A Delsarte–Yudin test of the harmonic frame {0, 1, 4, 13} modulo 20 as a ground state of exp(−r²) on ℂP³

N = 20 pure states of a system with 4 levels act as classical particles. Unit vectors x and y have the distance r = √(1 − |⟨x,y⟩|²). The energy E sums exp(−r²) over all 190 pairs, and E₀ is its minimum. The candidate is the states with amplitudes ω^(ja)/√4, where ω = exp(2πi/20), a runs over 0, 1, 4, 13, and j = 0, …, 19.

Bounds are rounded outwards (lower ones down, upper ones up). Unlike other decimals, differences from a bound (also as percentages) use its printed value.

Among the a, the differences 1, 2, …, 10 modulo 20 occur 1, 0, 1, 1, 0, 0, 1, 1, 1, 0 times. So |Σ ω^(ja)|² = 3, 5, 3, 1, 8, 5, 3, 1, 3, 0 for j = 1, …, 10, and dividing by 16 gives the squared overlaps.

With t = |⟨x,y⟩|², a pair has f(t) = exp(t − 1). The zonal polynomials of ℂP³ are P₁ = (4t − 1)/3, P₂ = (15t² − 10t + 1)/6, P₃ = (56t³ − 63t² + 18t − 1)/10, … Decimals are calculated from unrounded values, and then rounded.
t | partners n | f | P₁ | P₂ | P₃
0 | 1 | 0.367879 | −1/3 | 1/6 | −1/10
1/16 | 4 | 0.391606 | −1/4 | 37/512 | −11/1024
3/16 | 8 | 0.443747 | −1/12 | −89/1536 | 271/5120
5/16 | 4 | 0.502832 | 1/12 | −169/1536 | 93/5120
1/2 | 2 | 0.606531 | 1/3 | −1/24 | −3/40
So E/N = ½ Σ n f = 4.35433. The candidate's structure factors S_k = 1 + Σ n P_k are S₁ = 0, S₂ = 15/32, S₃ = 77/64, so it's a 1-design. Any configuration's S_k are sums of squares, and for h = Σ c_k P_k,
2E/N = 20c₀ − h(1) + Σ n (f − h) + Σ_(k≥1) c_k S_k.
A bound needs h ≤ f and c₁, c₂, … ≥ 0.

In an ideal 2-design, the 19 partners would have Σt = 4, Σt² = 1. Radau quadrature puts them at 0 and the root of 4t − 1, with weights 3, 16. The divided differences of f at 0, 1/4, 1/4 are
order 0: 0.367879, 0.472367, 0.472367
order 1: 0.417948, 0.472367
order 2: 0.217672
Newton's products expand as
t = 1/4 + (3/4) P₁
t(t − 1/4) = 3/80 + (5/16) P₁ + (2/5) P₂
So h = 0.480529 + 0.381484 P₁ + 0.087069 P₂. The slack f − h = t(t − 1/4)² f⁽³⁾(ξ)/6 is nonnegative, like every derivative of f. Hence E₀/N ≥ (20c₀ − h(1))/2 ≈ (20 × 0.480529 − 0.949082)/2, and
4.3307 ≤ E₀/N ≤ 4.3544.

These bounds differ by 0.0237, which is 11% of the 0.223 saved over random positions. Of the slack, 1.3% comes from t = 1/16, 0.9% from t = 3/16, 0.8% from t = 5/16, 10.5% from t = 1/2 and 86.5% from S₂. The candidate is not a ground state: numerical descent reaches a verified E/N ≤ 4.3308, which is below the candidate's E/N by 0.0235, or 99% of the gap. So 4.3307 ≤ E₀/N ≤ 4.3308.

Lower degrees give 4.313 (degree 1, contacts at 0.211).